Certifying the spin gap of a C₁₀H₁₀ hydrocarbon with one heptagon in the Pariser–Parr–Pople model

The molecule is C₁₀H₁₀, with the SMILES C=CC1=CC=CC(=C)C=C1. Its 10 carbons, numbered in that order, have one π orbital each, and the 10 bonds are 1–2–…–8, 9–10, 3–10 and 7–9. The Hamiltonian is H = −Σ tᵢⱼhᵢⱼ + U Σ nᵢ↑nᵢ↓ + Σ Vᵢⱼ(nᵢ − 1)(nⱼ − 1), where hᵢⱼ = Σσ (c†ᵢσ cⱼσ + h.c.) hops along a bond. The hopping tᵢⱼ is 2.2 eV on 2–3, 3–10, 4–5, 6–7 and 7–9, and 2.6 eV on the other bonds, with U = 11.26 eV. The geometry is idealized as flat, with bonds of 1.4 Å, regular rings, radial bonds from the rings and 120° angles in the chains; 1–2–3–10 is trans. The last sum has each pair of atoms once. At r Å apart, Vᵢⱼ is Ohno's form U/√(1 + (Ur/14.4)²) rounded to 0.01 eV, which at the shortest distances gives 7.59 eV at 1.40 Å, 5.35 eV at 2.37 Å and 5.25 eV at 2.425 Å.

For 10 π electrons in this finite lattice model, E(S) is the lowest energy with total spin S. Which spin lies lowest, and by how much?

Bounds are rounded outwards (lower ones down, upper ones up). Gaps and percentages come from the rounded numbers.

The Hückel levels are −5.158, −4.020, −3.110, −2.294, −0.717, 1.131, 1.854, 2.815, 4.656 and 4.844 eV, so 10 free electrons close a shell below a gap of 1.848 eV. Atom by atom, the frontier orbitals are (0.27, 0.07, −0.29, −0.34, 0.24, 0.35, −0.17, −0.61, 0.31, 0.23) at −0.717 eV and (0.41, −0.18, −0.39, 0.44, 0.24, −0.47, −0.04, 0.09, 0.39, −0.14) at 1.131 eV. The odd ring on atoms 3, 4, 5, 6, 7, 9 and 10 puts the graph outside Lieb's theorem. The table has the first four of the six possible spins.

S | multiplets | free electrons | E(S) ≤ (Lanczos vector)
0 | 19,404 | −30.60 | −21.980
1 | 29,700 | −28.75 | −20.289
2 | 12,375 | −24.60 | −17.003
3 | 1,925 | −18.68 | −12.884

The trial states suggest Δ = E(1) − E(0) ≈ 1.691 eV, but a positive lower bound on Δ needs a lower bound on E(1) above −21.980 eV. We minimize ⟨H⟩ over moments for which ⟨A†B⟩ is a positive semidefinite matrix, and verify the dual solution in interval arithmetic. The sector enters as ⟨A†Z⟩ = 0 for Z = Σnᵢ − 10 and the total Sᶻ − S and S⁺, which annihilate a multiplet's top state. Rung 0 draws A and B from 1, cᵢσ, nᵢ, nᵢ↑nᵢ↓, cᵢ↑cᵢ↓ and the spins Sᵢ, and each later rung adds a family, all together with adjoints, spin-rotated images and i ↔ j.

rung | added | moments | seconds | E(0) ≥ | E(1) ≥ | Δ ≥ | Δ ≤
0 | – | 335 and 615 | 0.4 | −30.494 | −28.614 | −6.634 | 10.205
1 | nᵢ↓cᵢ↑ on the 10 atoms | 470 and 885 | 0.8 | −25.440 | −24.168 | −2.188 | 5.151
2 | c†ᵢσ cⱼσ′ and cᵢσ cⱼσ′ on the 10 bonds | 1024 and 2375 | 12 | −23.224 | −21.679 | 0.301 | 2.935
3 | Sᶻᵢcⱼ↑ + S⁻ᵢcⱼ↓ on the 10 bonds | 1476 and 3279 | 25 | −22.836 | −21.393 | 0.587 | 2.547

Rung 2 is the first to prove Δ > 0, and the last bracket is 116% as wide as the expected gap. For the other spins, rung 1 without the condition on S⁺ gives E(S) ≥ −20.821 eV for all S ≥ 2. So the ground state is a singlet, and these bounds put every other spin at least 0.587 eV higher. The differences of each rung's two lower bounds, 1.272, 1.545 and 1.443 eV from rung 1 on, are only estimates. At rung 1, a rotation-invariant mixture with only ⟨S²⟩ ≥ 2 has 470 moments and gives E(1) ≥ −25.440 eV, a loss of 1.272 eV. Keeping Sᶻ = 1 but dropping the condition on S⁺ gives −24.168 eV, with no loss at these digits.

Some uncertified moments at rung 3, beside the trial states', are:

moment | S = 0, optimum | S = 0, trial | S = 1, optimum | S = 1, trial
⟨Sᶻ₁⟩ | 0.000 | 0.000 | 0.122 | 0.132
⟨Sᶻ₂⟩ | 0.000 | 0.000 | 0.001 | −0.032
⟨Sᶻ₃⟩ | 0.000 | 0.000 | 0.105 | 0.168
⟨Sᶻ₄⟩ | 0.000 | 0.000 | 0.142 | 0.167
⟨Sᶻ₅⟩ | 0.000 | 0.000 | 0.041 | 0.009
⟨Sᶻ₆⟩ | 0.000 | 0.000 | 0.164 | 0.238
⟨Sᶻ₇⟩ | 0.000 | 0.000 | −0.011 | −0.068
⟨Sᶻ₈⟩ | 0.000 | 0.000 | 0.268 | 0.233
⟨h₁₂⟩ | 1.738 | 1.781 | 1.568 | 1.629
⟨h₂₃⟩ | 0.713 | 0.633 | 0.874 | 0.834
⟨h₃₄⟩ | 1.458 | 1.562 | 1.025 | 0.763
⟨h₃,₁₀⟩ | 0.812 | 0.668 | 1.018 | 1.083
⟨h₄₅⟩ | 0.912 | 0.738 | 1.185 | 1.341
⟨h₅₆⟩ | 1.550 | 1.655 | 1.212 | 1.092
⟨h₆₇⟩ | 0.793 | 0.642 | 0.959 | 0.883
⟨h₇₈⟩ | 1.542 | 1.662 | 1.228 | 1.426
electrons per orbital at −2.294 | 1.942 | 1.930 | 1.886 | 1.885
electrons per orbital at −0.717 | 1.807 | 1.840 | 1.059 | 1.049
electrons per orbital at 1.131 | 0.133 | 0.108 | 0.790 | 0.933
electrons per orbital at 1.854 | 0.109 | 0.125 | 0.272 | 0.128